Frustration among ten commuting Pauli strings on six qubits

Each site has a spin ½ with Pauli matrices X, Y, Z, and a string is a product of these. Using the relations among its commuting terms, find the lowest eigenvalue E₀ of
  (a) H = X₁X₄ − X₂Z₅ − Z₃Y₆ − X₁Z₂Z₃X₅ − X₁X₂Y₃X₆ + Y₁X₂Y₄Y₆ − X₁X₃Z₅Z₆ − Z₁Z₄Z₅Y₆ + Y₂Y₃X₅Z₆ − X₂Z₃Z₅Y₆
  (b) H = 2Z₁Z₄ − X₂Z₅ − Z₃Z₆ − 2Y₁X₂Z₃Y₄ + Y₁Z₂X₄Y₅ − 2X₁Y₃Y₄X₆ − Z₁X₃Z₅X₆ + Y₁Y₄Z₅Z₆ − 2Z₂Z₃Z₄X₅ − 2X₂Y₃Z₄Y₆
  (c) H = −2Z₁X₄ + 3Z₂Y₅ − 5Z₃Z₆ − 5Z₁Y₂Z₃Z₅ + 5Z₁Z₂Y₃X₆ − 4Z₁Z₂X₃Y₆ + 5X₁Y₂Z₄X₅ − 4X₁Y₃Z₄Y₆ − 3X₁X₃Z₄X₆ − 4Y₂Z₃X₄Z₅
  (d) H = 4Z₁Z₄ + 4Z₂Z₅ + 3Z₃Z₆ + 3Z₁Z₂Z₄Z₅ − 3Y₁Z₂X₄Z₆ + 5Z₁X₂X₅Z₆ − 5Y₁Y₃Y₄X₆ + 3Y₂Z₃Z₄Y₅ − 3Z₂X₃Z₄X₆ − 2Y₂Z₄Y₅Z₆

(a) Give each string the sign that H favours: g₁ = −X₁X₄, g₂ = X₂Z₅, g₃ = Z₃Y₆, g₄ = X₁Z₂Z₃X₅, g₅ = X₁X₂Y₃X₆, g₆ = −Y₁X₂Y₄Y₆, g₇ = X₁X₃Z₅Z₆, g₈ = Z₁Z₄Z₅Y₆, g₉ = −Y₂Y₃X₅Z₆, g₁₀ = X₂Z₃Z₅Y₆. With the projectors uₖ = (1 − gₖ)/2,
  H = −10 + 2u₁ + 2u₂ + 2u₃ + 2u₄ + 2u₅ + 2u₆ + 2u₇ + 2u₈ + 2u₉ + 2u₁₀.

Where a product is −1, at least one factor is −1. Among the frustrated products are
  g₅g₇g₁₀ = (−X₂Z₃Z₅Y₆)(X₂Z₃Z₅Y₆) = −1, so u₅ + u₇ + u₁₀ ≥ 1
  g₁g₂g₆g₈ = (−X₁X₂X₄Z₅)(−Y₁X₂Y₄Y₆)(Z₁Z₄Z₅Y₆) = (−Z₁Z₄Z₅Y₆)(Z₁Z₄Z₅Y₆) = −1, so u₁ + u₂ + u₆ + u₈ ≥ 1
With weights 2 and 2 they add up to 2u₁ + 2u₂ + 2u₅ + 2u₆ + 2u₇ + 2u₈ + 2u₁₀ ≥ 4. No coefficient exceeds H's, so E₀ ≥ −10 + 4 = −6.

The strings g₁, g₂, g₃, g₄, g₅ and g₆ are independent, so some state has g₁ = g₂ = g₃ = g₄ = g₆ = 1, g₅ = −1. In it
  g₇ = −g₂g₃g₅ = 1
  g₈ = −g₁g₂g₆ = −1
  g₉ = −g₃g₄g₅ = 1
  g₁₀ = g₂g₃ = 1
It pays for g₅ and g₈, and has energy −10 + 2 + 2 = −6. The bounds meet, so E₀ = −6.

(b) Let g₁ = −Z₁Z₄, g₂ = X₂Z₅, g₃ = Z₃Z₆, g₄ = Y₁X₂Z₃Y₄, g₅ = −Y₁Z₂X₄Y₅, g₆ = X₁Y₃Y₄X₆, g₇ = Z₁X₃Z₅X₆, g₈ = −Y₁Y₄Z₅Z₆, g₉ = Z₂Z₃Z₄X₅, g₁₀ = X₂Y₃Z₄Y₆. Then
  H = −15 + 4u₁ + 2u₂ + 2u₃ + 4u₄ + 2u₅ + 4u₆ + 2u₇ + 2u₈ + 4u₉ + 4u₁₀.

Among the frustrated products are
  g₂g₃g₄g₈ = (X₂Z₃Z₅Z₆)(Y₁X₂Z₃Y₄)(−Y₁Y₄Z₅Z₆) = (Y₁Y₄Z₅Z₆)(−Y₁Y₄Z₅Z₆) = −1, so u₂ + u₃ + u₄ + u₈ ≥ 1
  g₅g₆g₇g₉ = (−Z₁Z₂Y₃Z₄Y₅X₆)(Z₁X₃Z₅X₆)(Z₂Z₃Z₄X₅) = (−Z₂Z₃Z₄X₅)(Z₂Z₃Z₄X₅) = −1, so u₅ + u₆ + u₇ + u₉ ≥ 1
With weights 2 and 2 they add up to 2u₂ + 2u₃ + 2u₄ + 2u₅ + 2u₆ + 2u₇ + 2u₈ + 2u₉ ≥ 4, so E₀ ≥ −15 + 4 = −11.

The strings g₁, g₂, g₃, g₄, g₅ and g₆ are independent, so some state has g₁ = g₂ = g₄ = g₅ = g₆ = 1, g₃ = −1. In it
  g₇ = −g₂g₄g₆ = −1
  g₈ = −g₂g₃g₄ = 1
  g₉ = g₂g₄g₅ = 1
  g₁₀ = −g₁g₃g₄g₆ = 1
It pays for g₃ and g₇, and has energy −15 + 2 + 2 = −11. The bounds meet, so E₀ = −11.

(c) Let g₁ = Z₁X₄, g₂ = −Z₂Y₅, g₃ = Z₃Z₆, g₄ = Z₁Y₂Z₃Z₅, g₅ = −Z₁Z₂Y₃X₆, g₆ = Z₁Z₂X₃Y₆, g₇ = −X₁Y₂Z₄X₅, g₈ = X₁Y₃Z₄Y₆, g₉ = X₁X₃Z₄X₆, g₁₀ = Y₂Z₃X₄Z₅. Then
  H = −40 + 4u₁ + 6u₂ + 10u₃ + 10u₄ + 10u₅ + 8u₆ + 10u₇ + 8u₈ + 6u₉ + 8u₁₀.

Among the frustrated products are
  g₃g₅g₆ = (−Z₁Z₂X₃Y₆)(Z₁Z₂X₃Y₆) = −1, so u₃ + u₅ + u₆ ≥ 1
  g₃g₈g₉ = (−X₁X₃Z₄X₆)(X₁X₃Z₄X₆) = −1, so u₃ + u₈ + u₉ ≥ 1
With weights 8 and 2 they add up to 10u₃ + 8u₅ + 8u₆ + 2u₈ + 2u₉ ≥ 10, so E₀ ≥ −40 + 10 = −30.

The strings g₁, g₂, g₃, g₄, g₅ and g₇ are independent, so some state has g₁ = g₂ = g₄ = g₅ = g₇ = 1, g₃ = −1. In it
  g₆ = −g₃g₅ = 1
  g₈ = −g₂g₃g₄g₅g₇ = 1
  g₉ = g₂g₄g₅g₇ = 1
  g₁₀ = g₁g₄ = 1
It pays for g₃, and has energy −40 + 10 = −30. The bounds meet, so E₀ = −30.

(d) Let g₁ = −Z₁Z₄, g₂ = −Z₂Z₅, g₃ = −Z₃Z₆, g₄ = −Z₁Z₂Z₄Z₅, g₅ = Y₁Z₂X₄Z₆, g₆ = −Z₁X₂X₅Z₆, g₇ = Y₁Y₃Y₄X₆, g₈ = −Y₂Z₃Z₄Y₅, g₉ = Z₂X₃Z₄X₆, g₁₀ = Y₂Z₄Y₅Z₆. Then
  H = −35 + 8u₁ + 8u₂ + 6u₃ + 6u₄ + 6u₅ + 10u₆ + 10u₇ + 6u₈ + 6u₉ + 4u₁₀.

Among the frustrated products are
  g₁g₂g₄ = (Z₁Z₂Z₄Z₅)(−Z₁Z₂Z₄Z₅) = −1, so u₁ + u₂ + u₄ ≥ 1
  g₃g₅g₇g₉ = (−Y₁Z₂Z₃X₄)(Y₁Y₃Y₄X₆)(Z₂X₃Z₄X₆) = (−Z₂X₃Z₄X₆)(Z₂X₃Z₄X₆) = −1, so u₃ + u₅ + u₇ + u₉ ≥ 1
With weights 6 and 6 they add up to 6u₁ + 6u₂ + 6u₃ + 6u₄ + 6u₅ + 6u₇ + 6u₉ ≥ 12, so E₀ ≥ −35 + 12 = −23.

The strings g₁, g₂, g₃, g₅, g₆ and g₇ are independent, so some state has g₁ = g₂ = g₃ = g₅ = g₆ = g₇ = 1. In it
  g₄ = −g₁g₂ = −1
  g₈ = g₁g₂g₃g₆ = 1
  g₉ = −g₃g₅g₇ = −1
  g₁₀ = g₁g₂g₆ = 1
It pays for g₄ and g₉, and has energy −35 + 6 + 6 = −23. The bounds meet, so E₀ = −23.